Closing an energy window from both sides: 5 electrons in 6 orbitals of the radical C[C]=BCC with its C2–B bond stretched to 2.25 Å

The radical C₄H₈B (SMILES C[C]=BCC, with its heavy atoms numbered from the left), with its C2–B bond stretched from 1.35 to 2.25 Å. We keep 5 electrons in 6 atom-centred combinations of ROHF/6-31G* orbitals of the doublet, and freeze the other 32. They are 1 = sp(C2→B), 2 = sp(B→C2), 3 = p(C2), 4 = p(B), 5 = p′(C2), 6 = p′(B).

H = Σ h_pq E_pq + ½ Σ (pq|rs)(E_pq E_rs − δ_qr E_ps), where E_pq = a_p†a_q + b_p†b_q, and a and b annihilate up and down electrons. Our bounds are for this finite model, defined by these rounded integrals, with h_pq = h_qp, (pq|rs) = (qp|rs) = (rs|pq) and all others zero. All energies are in millihartree.
h11 = −2201, h22 = −1679, h33 = −1818, h44 = −1325, h55 = −1805, h66 = −1315, h12 = −170, h13 = −4, h14 = 1, h15 = 1, h23 = −3, h24 = 13, h34 = −24, h56 = −29
(11|11) = 719, (11|22) = 364, (11|33) = 555, (11|44) = 269, (11|55) = 545, (11|66) = 265, (22|22) = 579, (22|33) = 291, (22|44) = 440, (22|55) = 284, (22|66) = 455, (33|33) = 561, (33|44) = 229, (33|55) = 500, (33|66) = 220, (44|44) = 449, (44|55) = 219, (44|66) = 417, (55|55) = 551, (55|66) = 216, (66|66) = 484
(12|12) = 8, (13|13) = 84, (14|14) = 2, (15|15) = 79, (16|16) = 1, (23|23) = 4, (24|24) = 52, (25|25) = 4, (26|26) = 53, (34|34) = 4, (35|35) = 28, (46|46) = 24, (56|56) = 2
(11|12) = −14, (11|13) = −2, (11|14) = 1, (11|24) = −2, (11|34) = −14, (11|56) = −3, (22|12) = −12, (22|23) = −1, (22|24) = −1, (22|34) = −7, (22|56) = −2, (33|12) = −9, (33|13) = 3, (33|14) = 1, (33|23) = 1, (33|24) = −1, (33|34) = −16, (33|56) = −5, (44|12) = −12, (44|13) = −1, (44|14) = −1, (44|23) = −1, (44|24) = −6, (44|34) = −10, (44|56) = −6, (55|12) = −8, (55|14) = 1, (55|15) = −1, (55|23) = 1, (55|24) = −1, (55|34) = −14, (55|56) = −6, (66|12) = −14, (66|23) = −1, (66|24) = −2, (66|34) = −10, (66|56) = −7
(12|34) = 4, (12|56) = 2, (13|23) = 8, (13|24) = 13, (14|23) = 1, (14|24) = 1, (15|16) = 1, (15|25) = 8, (15|26) = 12, (15|35) = 1, (15|46) = −1, (16|25) = 1, (23|24) = 4, (25|26) = 5, (26|46) = −3, (34|56) = 2, (35|45) = −1, (35|46) = 2, (36|46) = −1

We want a narrow window on the energy E of the lowest doublet. Is the lower bound or the trial state more at fault? The variational 2-RDM (two-electron reduced density matrix) lower bound, or bootstrap, is a semidefinite program. Its unknowns are the one- and two-body moments (expectation values), and it minimizes ⟨H⟩ under conditions that the true state meets. The moments that it finds, the minimizer, need not be those of any state. They can be taken real, and averaged over spin rotations. For an open shell, averaging over rotations makes the program smaller but the bound weaker. We start with the sum rules ⟨N⟩ = 5, ⟨E_pq N⟩ = 5⟨E_pq⟩ and ⟨S²⟩ = ¾, and with ⟨O†O⟩ ≥ 0 for every O that removes two electrons (the P condition), adds two (Q) or moves one (G). At each step we try further conditions, going on to larger ones, up to a limit, if none gains much. We shortlist them by their results, and from that list keep the cheapest that gains at least half as much as the best. We then try some larger trial states, and take the smallest that would gain more than that condition did. As if full CI were out of reach, we allow at most 178 coefficients.

For orbital 1, say, α1 = a1†a1, β1 = b1†b1, α1′ = 1 − α1, n1 = E11, q1 = n1 − 1, S1 is its spin, and s1 and d1 project on single and double occupation. A configuration lists the number of electrons in each orbital. The upper bound comes from a cheap configuration-interaction (CI) trial state, here CI with a fixed number of electrons in each group of orbitals (2 in {1,2}, 2 in {3,4}, 1 in {5,6}), at −5692.589. Its main configurations, with their weights rounded down, are 111110 48.7%, 201110 19.1%, 021110 7.0%, 112010 5.5%, 200210 3.8%, 110210 3.3%. We pair the orbitals whose charges are most anticorrelated in the minimizer, and later add configurations in order of their gains in perturbation theory. Numbers are computed in floating point unless they are called proved. Proved bounds are rounded outwards. Unproved energies and gains can be off by 1 in their last digit, as we round them so that they add up. Working uses the printed numbers, an expectation value given without working uses the unrounded moments, and a 0 may be a small number rounded.

Step 1. P, Q and G give −5711.953, which leaves a gap of 19.364. We show a few of the moments, rounded, in units of 10⁻⁴. We mostly pick ones that differ a lot from the trial state's, or that a test below depends on.
moment | meaning | trial state | minimizer
n6 | electrons in p′(B) | 901 | 2616
q3 | excess electrons in p(C2) | 453 | −127
q4 | excess electrons in p(B) | −453 | −1808
S1·S2 | spin correlation of sp(C2→B) and sp(B→C2) | −4340 | −4480
S1·S5 | spin correlation of sp(C2→B) and p′(C2) | 800 | 968
S5·S6 | spin correlation of p′(C2) and p′(B) | 0 | −740
E65 | an electron from p′(C2) to p′(B) | 2489 | 3357
Against the trial state, the minimizer changes the terms of H that move no electrons by −15.59. Among the others, it saves most on moving an electron from p′(C2) to p′(B) (−8.63), then a pair from sp(C2→B) to p(C2) (−4.07).

Erdahl's T1 condition is ⟨O†O + OO†⟩ ≥ 0 for any sum O of products of three annihilators. The three-body terms cancel. T2 is like T1, but for products of a creator followed by two annihilators. The negative eigenvalues of the whole T1 matrix, over spin orbitals, add up to −4427 in those units, with most weight on products of the orbitals 334 (11%), 556 (9%), 125 (7%) and 345 (6%). Those of T2 add up to −14913, led by 1†12 (4%), 2†12 (3%), 3†12 (3%) and 4†12 (3%).

To find the numbered tests, we scan thousands of simple inequalities at the minimizer, and pick a few that it breaks, favouring short ones with a large estimated gain.

(1) W = 5 S1·S2 − 3 S1·S5 vanishes unless sp(C2→B) has an unpaired electron. If only orbital 2 has one too, W ≥ −15/4, and if only 5 has, W ≥ −¾. If both have, W is ½ in the quartet and −4 or 3 in the doublets. So W ≥ −4 s1.
⟨4 s1 + 5 S1·S2 − 3 S1·S5⟩ = 4(6136) + 5(−4480) − 3(968) = −760, which is impossible. The trial state gives 787. Mixing in 760/1547 ≈ 49% of the trial state would repair it, so alone it can close at most that much of the gap.

(2) X = −q3 − q4, or 2 less the electrons in p(C2) and p(B), takes integer values, so X² ≥ X.
⟨X⟩ = ⟨−q3 − q4⟩ = −(−127) − (−1808) = 1935
⟨X²⟩ = ⟨2 − s3 − s4 + 2 q3q4⟩ = 20000 − 7888 − 6992 + 2(−2146) = 828
⟨½X(X − 1)⟩ = ½(828) − ½(1935) = −553.5, which is impossible. The trial state gives 0.

T2′ extends T2 by letting each of its two squares add its own single annihilators, on any of the same orbitals, to O. Braces limit O to some orbitals. Three sets in braces give the orbitals for each of O's three factors. Doublet or quartet limits O to that spin. We can ask that a few orbitals have a positive reduced density matrix, with only the electron numbers and spins that the other orbitals can complete. Its higher moments are new unknowns, shared with any other condition on those orbitals.
A condition's cost is its number of Lagrange multipliers: one for an equation or inequality, and r(r + 1)/2 for each spin block with r rows, which makes 2034 for P, Q and G. Its least eigenvalue is that of its matrix at the current minimizer, in the moments' units, with a row for each distinct product of operators. Its gain is the rise in the bound when we add it and solve again. A density matrix has a row for each allowed state. Higher moments are chosen to make the least eigenvalue as large as possible, even where kept conditions share them.
To search for good orbitals for a type of condition, we estimate the gains of many choices, solve with up to three of the most promising, and list the best. Other candidates may just take the orbitals of a numbered test. In all we solve with 11 conditions, and list 5.
condition | cost | least eigenvalue | gain
(2) alone | 1 | – | 0.927
(1) alone | 1 | – | 0.746
T2′ on {1,2} | 81 | 2.1 | 0.000
density matrix of {1,2,4} | 104 | −9.0 | 2.675
quartet T2 on {1,2}†{1,2}{2,3,4,5} | 105 | −213 | 2.313
We keep the density matrix of {1,2,4}, and the gap falls to 16.689.

We can also lower the upper bound. The trial state has 34 coefficients, one for each spin-adapted configuration, and we try some with more.
trial state | coefficients | fall in energy
the same CI with 220010, 002210 and 001112 added | 38 | 1.113
the same CI with 220010, 002210, 001112, 001121, 002021, 102110, 101210 and 002012 added | 46 | 1.404
CI with at most one singly occupied orbital | 60 | −293.781
The condition gained more, so the trial state stays.

Step 2.
moment | meaning | trial state | minimizer
n6 | electrons in p′(B) | 901 | 2556
q5n6 | excess electrons in p′(C2) times electrons in p′(B) | −901 | −1366
S1·S5 | spin correlation of sp(C2→B) and p′(C2) | 800 | 1004
S5·S6 | spin correlation of p′(C2) and p′(B) | 0 | −766
E65 | an electron from p′(C2) to p′(B) | 2489 | 3276

The negative eigenvalues of T1 add up to −3243, led by 556 (12%), 334 (11%), 345 (7%) and 125 (7%). Those of T2 add up to −11227, led by 5†12 (4%), 2†12 (4%), 1†12 (4%) and 4†34 (3%).

(3) X = q5 + n6, the electrons in p′(C2) and p′(B) less 1, takes integer values, so X² ≥ X.
⟨X⟩ = ⟨q5 + n6⟩ = −699 + 2556 = 1857
⟨X²⟩ = ⟨1 + n6 − s5 + 2 d6 + 2 q5n6⟩ = 10000 + 2556 − 8914 + 2(70) + 2(−1366) = 1050
⟨½X(X − 1)⟩ = ½(1050) − ½(1857) = −403.5, which is impossible. The trial state gives 0.

(4) This tests the spins and occupations of sp(C2→B), sp(B→C2) and p′(C2) with the T2 operators u = a5†a1a2, v = b5†b1a2 and w = b1†a2b5, writing (u,v) for ⟨u†v + vu†⟩.
(u,u) = ⟨α1α2α5′ + α1′α2′α5⟩ = ⟨α5 + α1α2 − α1α5 − α2α5⟩ = 4650 + 74 − 3045 − 1559 = 120
(v,v) = ⟨β1α2β5′ + β1′α2′β5⟩ = ⟨β5 + β1α2 − β1β5 − α2β5⟩ = 4650 + 3041 − 3045 − 2322 = 2324
(w,w) = ⟨β1′α2β5 + β1α2′β5′⟩ = ⟨β1 − β1α2 − β1β5 + α2β5⟩ = 5977 − 3041 − 3045 + 2322 = 2213
(u,v) = ⟨a1†b5†b1a5⟩ = −669
(u,w) = ⟨−a5†b5†b1a1⟩ = 125
(v,w) = 0
For O = 11u + 3v − w, (O,O) = 121(120) + 9(2324) + 2213 + 66(−669) − 22(125) − 6(0) = −9255, which is impossible. The trial state gives 8037.

We solve with 19 conditions, and list 9. From a long list like this one we also drop some at random, but never the best of all.
condition | cost | least eigenvalue | gain
(3) for every choice of orbitals | 15 | – | 0.535
T2 on {1,5}†{2}{1,5} | 46 | −93 | 0.497
density matrix of {1,2,5} | 104 | −13 | 1.190
quartet T2 on {1,2}†{1,2}{2,3,4,5} | 105 | −72 | 0.444
doublet T2 on {1,2,5}†{1,2}{1,2,5} | 300 | −125 | 0.655
density matrices of {1,2,3}, {1,2,5}, {1,2,6} and {3,4,5} | 416 | −16 | 3.079
T1 on {1,2,3,5,6} | 875 | −214 | 1.880
T2′ on {2,3,5}†{1,2}{1,3,5} | 981 | −93 | 2.019
quartet T2 on {1,2,3,4,5}†{1,2,4}{2,3,4,5} | 1035 | −103 | 1.439
We keep the density matrices of {1,2,3}, {1,2,5}, {1,2,6} and {3,4,5}, and the gap falls to 13.610.

trial state | coefficients | fall in energy
the same CI with 220010, 002210 and 001112 added | 38 | 1.113
the same CI with 220010, 002210, 001112, 001121, 002021, 102110, 101210 and 002012 added | 46 | 1.404
The condition gained more, so the trial state stays.

Step 3.
moment | meaning | trial state | minimizer
n6 | electrons in p′(B) | 901 | 2593
S1·S6 | spin correlation of sp(C2→B) and p′(B) | −10 | −283
S2·S5 | spin correlation of sp(B→C2) and p′(C2) | −950 | −1158
S5·S6 | spin correlation of p′(C2) and p′(B) | 0 | −1106
E65 | an electron from p′(C2) to p′(B) | 2489 | 3425
Against the trial state, the minimizer changes the terms of H that move no electrons by −11.12. Among the others, it saves most on moving an electron from p′(C2) to p′(B) (−9.18), then a pair from sp(C2→B) to p(C2) (−2.98).

The negative eigenvalues of T1 add up to −2460, led by 345 (13%), 356 (12%), 455 (11%) and 336 (8%). Those of T2 add up to −7592, led by 2†12 (4%), 5†36 (3%), 1†12 (3%) and 3†45 (3%).

(5) Let T = S1 + S2, the spin of sp(C2→B) and sp(B→C2), and R = S − T. They must couple to spin ½, so T·S = ½(S² + T² − R²) is 0 if T² = 0, and otherwise has these ranges: T² = ¾, −¼ to ¾; T² = 2, −½ to 1. So T² + 3 T·S ≥ 0.
⟨T²⟩ = ⟨¾ s1 + ¾ s2 + 2 S1·S2⟩ = ¾(6164) + ¾(6165) + 2(−4361) ≈ 525
⟨T·R⟩ = ⟨S1·S3 + S1·S4 + S1·S5 + S1·S6 + S2·S3 + S2·S4 + S2·S5 + S2·S6⟩ = 849 + (−1004) + 904 + (−283) + (−1108) + 743 + (−1158) + 198 = −859
With T·S = T² + T·R, ⟨T² + 3 T·S⟩ = ⟨4 T² + 3 T·R⟩ = 4(525) + 3(−859) = −477, which is impossible. The trial state gives 1089. So alone it can close at most 477/1566 ≈ 30% of the gap.

We solve with 10 conditions, and list 6.
condition | cost | least eigenvalue | gain
(5) alone | 1 | – | 0.405
(5) for every choice of orbitals | 15 | – | 0.405
doublet T2 on {5,6}†{3,4}{5,6} | 136 | −116 | 0.269
density matrix of {1,2,3,5} | 846 | −2.9 | 3.225
T2′ on {2,3,5}†{1,2}{1,3,5} | 981 | −37 | 1.241
quartet T2 on {1,2,3,5,6}†{1,3,4,5}{2,3,4,5} | 1275 | −66 | 0.950
We keep the density matrix of {1,2,3,5}, and the gap falls to 10.385.

trial state | coefficients | fall in energy
the same CI with 220010, 002210 and 001112 added | 38 | 1.113
the same CI with 220010, 002210, 001112, 001121, 002021, 102110, 101210 and 002012 added | 46 | 1.404
The condition gained more, so the trial state stays.

Step 4.
moment | meaning | trial state | minimizer
n6 | electrons in p′(B) | 901 | 2301
q4 | excess electrons in p(B) | −453 | −1549
S5·S6 | spin correlation of p′(C2) and p′(B) | 0 | −972
E65 | an electron from p′(C2) to p′(B) | 2489 | 3282
E31² | a pair from sp(C2→B) to p(C2) | 0 | −313

The negative eigenvalues of T1 add up to −1822, led by 455 (13%), 345 (13%), 356 (11%) and 336 (9%). Those of T2 add up to −5529, led by 4†34 (5%), 5†36 (4%), 3†45 (3%) and 3†34 (3%).

Three-positivity is ⟨O†O⟩ ≥ 0 for every O with terms of degree one and three, with the three-body moments as new unknowns.
We solve with 12 conditions, and list 5.
condition | cost | least eigenvalue | gain
T2′ on {3,5,6} | 606 | −14 | 0.021
density matrix of {1,3,4,5} | 846 | −2.3 | 3.830
T2′ on {2,3,5}†{1,2}{1,3,5} | 981 | 14 | 0.000
three-positivity on {4,5,6} | 1094 | −16 | 0.219
T2′ on {4,5,6}†{3,4}{3,4,5,6} | 1110 | −172 | 0.874
The last addition has cut the gain of T2′ on {2,3,5}†{1,2}{1,3,5} from 1.241 to 0.000. We keep the density matrix of {1,3,4,5}, and the gap falls to 6.555.

trial state | coefficients | fall in energy
the same CI with 220010, 002210 and 001112 added | 38 | 1.113
the same CI with 220010, 002210, 001112, 001121, 002021, 102110, 101210 and 002012 added | 46 | 1.404
The condition gained more, so the trial state stays.

Step 5.
moment | meaning | trial state | minimizer
n6 | electrons in p′(B) | 901 | 2192
q4 | excess electrons in p(B) | −453 | −1570
S5·S6 | spin correlation of p′(C2) and p′(B) | 0 | −830
E65 | an electron from p′(C2) to p′(B) | 2489 | 3261
E31² | a pair from sp(C2→B) to p(C2) | 0 | −230
Against the trial state, the minimizer changes the terms of H that move no electrons by −2.42. Among the others, it saves most on moving an electron from p′(C2) to p′(B) (−7.68).

The negative eigenvalues of T1 add up to −1279, led by 345 (16%), 455 (13%), 356 (11%) and 336 (8%). Those of T2 add up to −2544, led by 5†36 (6%), 6†56 (6%), 6†55 (5%) and 1†55 (4%).

We solve with 10 conditions, and list 5.
condition | cost | least eigenvalue | gain
doublet T2 on {3,5,6}†{3,4}{4,5,6} | 561 | −123 | 0.278
density matrix of {1,2,5,6} | 846 | −2.6 | 1.565
three-positivity on {3,5,6} | 1094 | −15 | 0.151
T2′ on {4,5,6}†{3,4}{3,4,5,6} | 1110 | −110 | 0.346
quartet T2 on {1,2,3,4,5,6}†{1,3,5,6}{2,3,5,6} | 1830 | −12 | 0.008
We keep the density matrix of {1,2,5,6}, and the gap falls to 4.990.

trial state | coefficients | fall in energy
the same CI with 220010, 002210 and 001112 added | 38 | 1.113
the same CI with 220010, 002210, 001112, 001121, 002021, 102110, 101210 and 002012 added | 46 | 1.404
The condition gained more, so the trial state stays.

We stop here, at our limit of five steps.

These five additions cost 3058. Leaving out each addition in turn would lose 0.398, 0.000, 4.080, 3.844 and 1.565. So the density matrices of {1,2,3}, {1,2,5}, {1,2,6} and {3,4,5} could now be dropped. For comparison, with the last trial state, P, Q and G would leave 11.168 with all of T1 at a cost of 2695, or 4.179 with all of T2′ at a cost of 30201.

For the member of the multiplet with Sz = S, which S₊ annihilates, instead of the average over rotations, P, Q and G alone would cost 5772 and leave an energy gap of 10.497.

For the conditions that we kept, the Lagrange multipliers write H as a constant plus terms with nonnegative expectation values (a sum-of-squares certificate, too long to print). Rounding them and the trial state, checking in exact arithmetic and rounding the result outwards proves −5697.580 ≤ E ≤ −5692.589.
Evaluating the certificate in the trial state shows where the remaining gap is, rounded so as to add up: 0.801 in P, 0.397 in Q, 1.777 in G, 0.327 in the density matrix of {1,2,4}, 0.592 in the density matrix of {1,2,3,5}, 0.616 in the density matrix of {1,3,4,5} and 0.480 in the density matrix of {1,2,5,6}. The other condition has under 0.001. Full CI, which is affordable here, gives −5694.342, so 1.753 of the gap is the trial state's own error.